Magnetization steps of spins 1 on a centred wheel with 6 spokes

All 7 sites have spin s = 1. H = Σ J Sᵢ·Sⱼ over 12 bonds:
J = 1 on 1–2, 1–6, 1–7, 2–3, 2–7, 3–4, 3–7, 4–5, 4–7, 5–6, 5–7, 6–7
Bound the lowest energy E(S) of each total spin. With M the total Sᶻ, which M are provably the ground state's in H − hM?

Bounds on E(S) are rounded outwards (lower ones down, upper ones up). Gaps, steps and percentages come from the printed numbers.

The polarized state has E(7) = 12×1 = 12. A magnon Σ uᵢS⁻ᵢ lowers this by ε if εuᵢ = Σⱼ J sⱼ(uᵢ − uⱼ). Here Σⱼ J sⱼ is 3 on {1…6} and 6 on {7}, which leads to ε(ε − 2)²(ε − 4)²(ε − 5)(ε − 7) = 0. The largest ε is 7. With each spin split into 2s spins 1/2, magnons are bosons whose hard cores and SᶻSᶻ repulsion (J > 0) only raise the energy, so E(7 − k) ≥ 12 − 7k, and ε is the saturation field. A mode with this ε has u = 1 on {1…6} and −6 on {7}.

For S = 5, split H − 6M into solvable pieces, whose minima add up to a lower bound. S(A) sums the spins on the sites A, and a ⊗ b → c gives the sizes of two spins and of their sum. M′ is a piece's own M:
  0.75 S₁·S₂ − 1.5M′ is least at 1 ⊗ 1 → 1: 0.75×(−1) − 1.5×1 = −2.25; likewise S₁·S₆, S₂·S₃, S₃·S₄, S₄·S₅ and S₅·S₆
  0.25 S₇·S(1,2,4,5) − M′ is least at 1 ⊗ 4 → 3: 0.25×(−5) − 1×3 = −4.25; likewise S₇·S(1,3,4,6) and S₇·S(2,3,5,6)
  0.125 S(1,2,7)² − 0.5M′ is least at spin 1: 0.125×2 − 0.5×1 = −0.25; likewise S(1,6,7)², S(2,3,7)², S(3,4,7)², S(4,5,7)² and S(5,6,7)²
Bonds in several pieces get their full J: 0.75 + 0.25 = 1 on 1–2; 4×0.25 = 1 on 1–7 (and bonds equivalent by symmetry). The pieces' fields total 2×1.5 + 2×1 + 2×0.5 = 6 on 1…6; 3×1 + 6×0.5 = 6 on 7. Subtract the squares' s(s+1) terms, 4.5. The sum is −6×2.25 − 3×4.25 − 6×0.25 − 4.5 = −32.25, so at M = S, E(S) ≥ −32.25 + 6S.

A moment bound minimizes ⟨H⟩ requiring only ⟨O†O⟩ ≥ 0 for spin polynomials O of a given degree (at degree 3, scalars and vectors on connected sites), and that S² acts as S(S+1) in the moments used. From degree 2 it also uses two facts about a sector's lowest state: ⟨[H, Sᵢ·Sⱼ×Sₖ]⟩ = 0, and ⟨[O, [H, O]]⟩ ≥ 0 for O = Σ c Sᵢ·Sⱼ. At S = 5 the sizes are 4 (<0.1 s), 34 (<0.1 s) and 136 (0.2 s) moments. Certified bounds on E(S), with the pieces retuned for each S:
S | multiplets | magnons ≥ | pieces ≥ | degree 1 ≥ | degree 2 ≥ | degree 3 ≥ | trial ≤
6 | 6 | 5.000 | 4.090 | −2.389 | 4.999 | 4.999 | 5.000
5 | 21 | −2.000 | −2.250 | −5.916 | −1.001 | −1.001 | −0.999
4 | 49 | −9.000 | −6.000 | −8.775 | −4.167 | −4.001 | −3.999
3 | 84 | −16.000 | −9.000 | −10.967 | −6.650 | −6.503 | −6.489
2 | 105 | −23.000 | −12.000 | −12.489 | −8.451 | −8.332 | −8.298
1 | 91 | −30.000 | −13.500 | −13.334 | −9.565 | −9.482 | −9.461
0 | 36 | −37.000 | −13.500 | −13.334 | −9.973 | −9.900 | −9.896

Relative to the spectrum's width, about 12 + 9.896 = 21.896, the worst gaps to the trial energies are 124% for magnons (at S = 0), 18% for pieces (at S = 1), 34% for degree 1 (at S = 6), 0.77% for degree 2 (at S = 4) and 0.16% for degree 3 (at S = 2).

M = S is lowest wherever its trial energy − hS is below the lower bound − hS′ of every other spin S′. That proves these steps below saturation:
  M = 0 between h = 0 and −9.482 + 9.896 = 0.414
  M = 1 between h = −9.461 + 9.9 = 0.439 and −8.332 + 9.461 = 1.129
  M = 2 between h = −8.298 + 9.482 = 1.184 and −6.503 + 8.298 = 1.795
  M = 3 between h = −6.489 + 8.332 = 1.843 and −4.001 + 6.489 = 2.488
  M = 4 between h = −3.999 + 6.503 = 2.504 and −1.001 + 3.999 = 2.998
  M = 5 between h = −0.999 + 4.001 = 3.002 and 5 + 0.999 = 5.999
  M = 6 between h = 5 + 1.001 = 6.001 and 12 − 5 = 7
The widest of these, at 5/7 of the full M, spans 43% of the saturation field.